Symmetry sectors of the spin-1/2 XXZ model on a graph of six sites and eleven bonds

The bonds ⟨ij⟩ are 1–2, 1–3, 1–4, 1–5, 2–5, 2–6, 3–5, 3–6, 4–5, 4–6, 5–6. H = Σ J [SᵢˣSⱼˣ + SᵢʸSⱼʸ + Δ SᵢᶻSⱼᶻ], in the sector whose total Sᶻ is N below its maximum. Enclose the lowest eigenvalue E₀, and find its symmetry, for
  N = 3; J = 8 on 1–5, 5–6 and 4 elsewhere; Δ = 1/2

Bounds are rounded outwards (lower ones down, upper ones up).

Split the 20 states by their signs under the site swap (1 6)(2 3), the site swap (1 6) and ↑ ↔ ↓. In a sector, the amplitudes of a few configurations fix the rest, and each row below gives Hψ at one of them.

Sector (+ + +), on ↓↓↓↑↑↑, ↓↓↑↓↑↑, ↓↓↑↑↑↓, ↓↑↑↓↑↓, ↓↑↑↑↓↓: [[−1/2, 4, 4, 4, 2], [2, 3/2, 6, 2, 2], [4, 12, −5/2, 0, 2], [8, 8, 0, −5/2, 2], [4, 8, 4, 2, −5/2]]. Its characteristic polynomial is x⁵ + (13/2)x⁴ − (339/2)x³ − (6491/4)x² − (54603/16)x + 41657/32 = (x² + 5x − 7/4)(x³ + (3/2)x² − (701/4)x − 5951/8). At x = −11.22 − u, x³ + (3/2)x² − (701/4)x − 5951/8 is −(u³ + 32.16u² + 168.7552u + 1.20…), which has no zero for u ≥ 0, and at x = −11.21 it has the other sign, about 0.48. The factor x² + 5x − 7/4 first vanishes at −5/2 − 2√2 ≈ −5.33. So the lowest root lies between −11.22 and −11.21.

Sector (+ + −), on ↓↓↓↑↑↑, ↓↓↑↓↑↑, ↓↓↑↑↑↓, ↓↑↑↓↑↓, ↓↑↑↑↓↓: [[−1/2, −4, 4, −4, −2], [−2, −5/2, −2, 2, −2], [4, −4, −5/2, 0, 2], [−8, 8, 0, −5/2, 2], [−4, −8, 4, 2, −5/2]]. Its polynomial is x⁵ + (21/2)x⁴ − (147/2)x³ − (3251/4)x² + (7413/16)x + 208161/32 = (x² + x − 303/4)(x³ + (19/2)x² − (29/4)x − 687/8). At x = −9.3 − u, x³ + (19/2)x² − (29/4)x − 687/8 is −(u³ + 18.4u² + 75.52u + 1.152), and at x = −9.2 it is 6.217. The factor x² + x − 303/4 first vanishes at −1/2 − 2√19 ≈ −9.22. So the lowest root lies between −9.3 and −9.2.

Sector (+ − +), on ↓↓↑↓↑↑: one level, 3/2.

Sector (+ − −), on ↓↓↑↓↑↑: one level, −5/2.

Sector (− + +), on ↓↓↑↓↑↑, ↓↓↑↑↑↓: [[−5/2, −2], [−4, −5/2]]. Each diagonal entry, less the sizes of the rest of its row, gives the start of a Gershgorin disc: −9/2, −13/2. So no level is below −13/2.

Sector (− + −), on ↓↓↑↓↑↑, ↓↓↑↑↑↓: [[3/2, 6], [12, −5/2]]. Its polynomial is x² + x − 303/4. The lowest root is −1/2 − 2√19 ≈ −9.2178.

Sector (− − +), on ↓↓↓↑↑↑, ↓↓↑↓↑↑: [[−1/2, −4], [−2, −5/2]]. Gershgorin's discs start at −9/2, −9/2. So no level is below −9/2.

Sector (− − −), on ↓↓↓↑↑↑, ↓↓↑↓↑↑: [[−1/2, 4], [2, 3/2]]. Gershgorin's discs start at −9/2, −1/2. So no level is below −9/2.

So −11.22 ≤ E₀ ≤ −11.21, in sector (+ + +). Every level of the other sectors is at least 1.91 higher.